The hyperfine ground state of a colour centre with 7 nuclei

A spin 1, S₁, has H = Σ A S₁·I (model values, MHz) with 1 × ¹⁵N (I = 1/2, A = 40), 3 × ¹³C (I = 1/2, A = 30) and 3 × ¹³C (I = 1/2, A = 12). Bound the lowest energy E₀.

Bounds are rounded outwards (lower ones down, upper ones up), term by term in the sums for δ. Errors come from the printed bounds.

E₀ is at least the sum of the minima of H's parts, and for spins a ≤ b a dot product lies between −a(b+1) and ab. Nucleus by nucleus, E₀ ≥ −40×(1/2)×(1 + 1) − 3×30×(1/2)×(1 + 1) − 3×12×(1/2)×(1 + 1) = −166.

Call the groups' total spins S₂ to S₄. A star of bonds has no sign problem, so by Perron–Frobenius the ground state has each at its largest size, K = 1/2 for S₂, 3×1/2 = 3/2 for S₃ and 3×1/2 = 3/2 for S₄. Lieb–Mattis gives its total spin, S = |1/2 + 3/2 + 3/2 − 1| = 5/2. The collinear state gives E₀ ≤ −1×(40×1/2 + 30×3/2 + 12×3/2) = −83, and group by group E₀ ≥ −40×(1/2)×(1 + 1) − 30×1×(3/2 + 1) − 12×1×(3/2 + 1) = −145.

Slice the couplings into nested layers, each with one coupling to a sum of spins S(…):
  10 S₁·S₂ ≥ −10×(1/2)×(1 + 1) = −10
  18 S₁·S(2,3) ≥ −18×1×(2 + 1) = −54
  12 S₁·S(2,3,4) ≥ −12×1×(7/2 + 1) = −54
So E₀ ≥ −118.

Split S₁ into 2 spins 1/2, and minimize each alone. For spin 1/2 and A > 0 the ground state has every group up and the central spin down, mixed with single flip-flops. Its energy is −ΣAK/2 − δ, where the secular equation reads δ = Σ A²K/(2ΣAK + 2δ − A). Here 2ΣAK = 166 and A²K = 40²×1/2 = 800, 30²×3/2 = 1350, 12²×3/2 = 216. The right side falls with δ, so upper and lower bounds alternate, starting from half the largest A:
  δ ≤ 20 gives δ ≥ 800/166 + 1350/176 + 216/194 ≥ 4.81 + 7.67 + 1.11 = 13.59
  δ ≥ 13.59 gives δ ≤ 800/153.18 + 1350/163.18 + 216/181.18 ≤ 5.23 + 8.28 + 1.2 = 14.71
  δ ≤ 14.71 gives δ ≥ 800/155.42 + 1350/165.42 + 216/183.42 ≥ 5.147 + 8.161 + 1.177 = 14.485
  δ ≥ 14.485 gives δ ≤ 800/154.97 + 1350/164.97 + 216/182.97 ≤ 5.163 + 8.184 + 1.181 = 14.528
So E₀ ≥ −2×(166/4 + 14.528) = −112.056.

From above, couple spins of sizes a and b to c (a ⊗ b → c), step by step. In a coupled state Sᵢ acts as gᵢS(X) (projection theorem), with g = 1 at first. Joining X to Y adds the energy G times the product S(X)·S(Y), where G = Σ A gᵢgⱼ over the bonds between them:
  Align S(2,3,4) to 7/2: g = 1/7 for spin 1/2 and 3/7 for spin 3/2.
  S₁ with S(2,3,4), 1 ⊗ 7/2 → 5/2: product (8.75 − 2 − 15.75)/2 = −4.5, G = 40×(1/7) + 30×(3/7) + 12×(3/7) = 166/7, energy −747/7.
So E₀ ≤ −747/7, with S = 5/2.

Diagonalizing 9 states certifies −111.34 ≤ E₀ ≤ −111.33 MHz. Measured from the upper end, and relative to the 28.33 that it gains below the collinear state, the errors are 193% for nuclei, 119% for groups, 24% for layers, 2.6% for δ and 16% for the coupled state. At total Sᶻ = 5/2, ⟨Sᶻ⟩ ≈ −0.658 for S₁, 0.392 for S₂, 1.298 for S₃ and 1.468 for S₄.